Borromean windows of AAAAB and its parts, in barrier-ringed wells

Particles move in the three-dimensional continuum at zero total momentum, with H = Σkᵢpᵢ² + gΣxᵢⱼ v(rᵢⱼ), p = −i∇ and v(r) = −exp(−r²) + 0.1 exp(−(r/2)²). Here k = ħ²/2m is 1 for A and 1 for B, and x is 0.5 for AA and 1 for AB. Like particles are bosons. For AAA, AAB, AAAA, AAAB and AAAAB, numbered as written, bound the critical g above which H has negative spectrum. Which can be bound while none of their parts is?

Bounds are rounded outwards (lower ones down, upper ones up), which can only narrow a proved window. The table's ratios come from the printed bounds, and are also rounded outwards.

Counting nodes at zero energy shows that p² + gv first binds at g₀ ∈ [3.879, 3.8791]. So a pair binds at g₀(kᵢ + kⱼ)/x, which is in [15.516, 15.517] for AA and [7.758, 7.759] for AB.
If the kinetic energy T is at least Σaᵢⱼpᵢⱼ², with each pᵢⱼ conjugate to rᵢⱼ, then H ≥ 0 for g ≤ g₀ min(a/x). The naive shares (kᵢ + kⱼ)/(number of bodies − 1) drop each pair's overall motion, and Hall and Post's (kᵢ + kⱼ)(mᵢ + mⱼ)/Σm do not. Better still, take a simplex with squared edges Dᵢⱼ, put (Dⱼₗ − Dᵢₗ)/2Dᵢⱼ of each spectator's pₗ into pᵢⱼ, match T whenever pᵢ = −pⱼ and the rest vanish, and tune D until a is nearly proportional to x. Shares and their equations are exact rationals, used unrounded, and decimals of a/x are rounded down. In the other direction, a trial state has negative energy above g = ⟨T⟩/⟨−Σxv⟩.

AAA. For AA, the naive a/x = 2 gives 7.758, and Hall and Post's 8/3 gives 10.344. A Gaussian with ⟨r²⟩ ≈ 1.99 has ⟨T⟩ ≤ 4.523 and ⟨Σxv⟩ ≤ −0.3250, so its energy is negative from g = 13.917.

AAB. For AA and AB, the naive a/x = (2, 1) gives 3.879, and Hall and Post's (8/3, 4/3) gives 5.172. Edges D₁₂ = 26 and D₁₃ = 21 give p₁₂ = (p₁ − p₂)/2 and p₁₃ = (p₁ − p₃)/2 − (5/42)p₂. Matching needs
a₁₂ + (338/441) a₁₃ = 2
(1/4) a₁₂ + (505/441) a₁₃ = 2
so T = (668/841) p₁₂² + (1323/841) (p₁₃² + p₂₃²). Now a/x ≥ (1.588, 1.573), and nothing binds up to 6.101. A Gaussian with ⟨r²⟩ ≈ (2.35, 1.92) has ⟨T⟩ ≤ 4.441 and ⟨Σxv⟩ ≤ −0.5393, so its energy is negative from g = 8.235.

AAAA. For AA, the naive a/x = 4/3 gives 5.172, and Hall and Post's 2 gives 7.758. A Gaussian with ⟨r²⟩ ≈ 1.99 has ⟨T⟩ ≤ 6.784 and ⟨Σxv⟩ ≤ −0.6500, so its energy is negative from g = 10.437.

AAAB. For AA and AB, the naive a/x = (4/3, 2/3) gives 2.586, and Hall and Post's (2, 1) gives 3.879. Edges D₁₂ = 5 and D₁₄ = 4 give p₁₂ = (p₁ − p₂)/2 and p₁₄ = (p₁ − p₄)/2 − (1/8)(p₂ + p₃). Matching needs
(3/2) a₁₂ + (25/32) a₁₄ = 2
(1/2) a₁₂ + (41/32) a₁₄ = 2
so T = (32/49) (p₁₂² + p₁₃² + p₂₃²) + (64/49) (p₁₄² + p₂₄² + p₃₄²). Now a/x ≥ (64/49, 64/49), and nothing binds up to 5.066. A Gaussian with ⟨r²⟩ ≈ (2.30, 1.88) has ⟨T⟩ ≤ 6.617 and ⟨Σxv⟩ ≤ −0.9686, so its energy is negative from g = 6.832.

AAAAB. For AA and AB, the naive a/x = (1, 1/2) gives 1.939, and Hall and Post's (8/5, 4/5) gives 3.103. Edges D₁₂ = 44 and D₁₅ = 35 give p₁₂ = (p₁ − p₂)/2 and p₁₅ = (p₁ − p₅)/2 − (9/70)(p₂ + p₃ + p₄). Matching needs
2 a₁₂ + 0.7902 a₁₅ ≈ 2
(3/4) a₁₂ + 1.4139 a₁₅ ≈ 2
so T ≈ 0.5581 (p₁₂² + p₁₃² + p₁₄² + p₂₃² + p₂₄² + p₃₄²) + 1.119 (p₁₅² + p₂₅² + p₃₅² + p₄₅²). Now a/x ≥ (1.116, 1.118), and nothing binds up to 4.328. A Gaussian with ⟨r²⟩ ≈ (2.26, 1.84) has ⟨T⟩ ≤ 8.802 and ⟨Σxv⟩ ≤ −1.505, so its energy is negative from g = 5.849.

Sums of correlated Gaussians (their number and time in brackets) give upper bounds. The last column is the critical g relative to the g at which one of the cluster's pairs first binds, so it is at most 1.
cluster | critical g ≥ | ≤, small basis | ≤, large basis | ratio
AAA | 10.344 | 12.038 (8, 0.2 s) | 12.033 (32, 2.7 s) | [0.666, 0.776]
AAB | 6.101 | 7.029 (8, 0.2 s) | 7.012 (32, 1.5 s) | [0.786, 0.904]
AAAA | 7.758 | 9.434 (6, 0.7 s) | 9.430 (28, 16 s) | [0.499, 0.608]
AAAB | 5.066 | 6.120 (6, 0.2 s) | 6.101 (28, 4.5 s) | [0.652, 0.787]
AAAAB | 4.328 | 5.354 (6, 1.7 s) | 5.346 (28, 29 s) | [0.557, 0.690]
AAA is bound with no bound part for 12.033 < g ≤ 15.516. AAB is bound with no bound part for 7.012 < g ≤ 7.758. AAAA is bound with no bound part for 9.430 < g ≤ 10.344. AAAB has negative spectrum before any pair does, but AAB is only excluded up to 6.101, so which of them binds first is undecided. AAAAB has negative spectrum before any pair does, but AAAB is only excluded up to 5.066, so which of them binds first is undecided.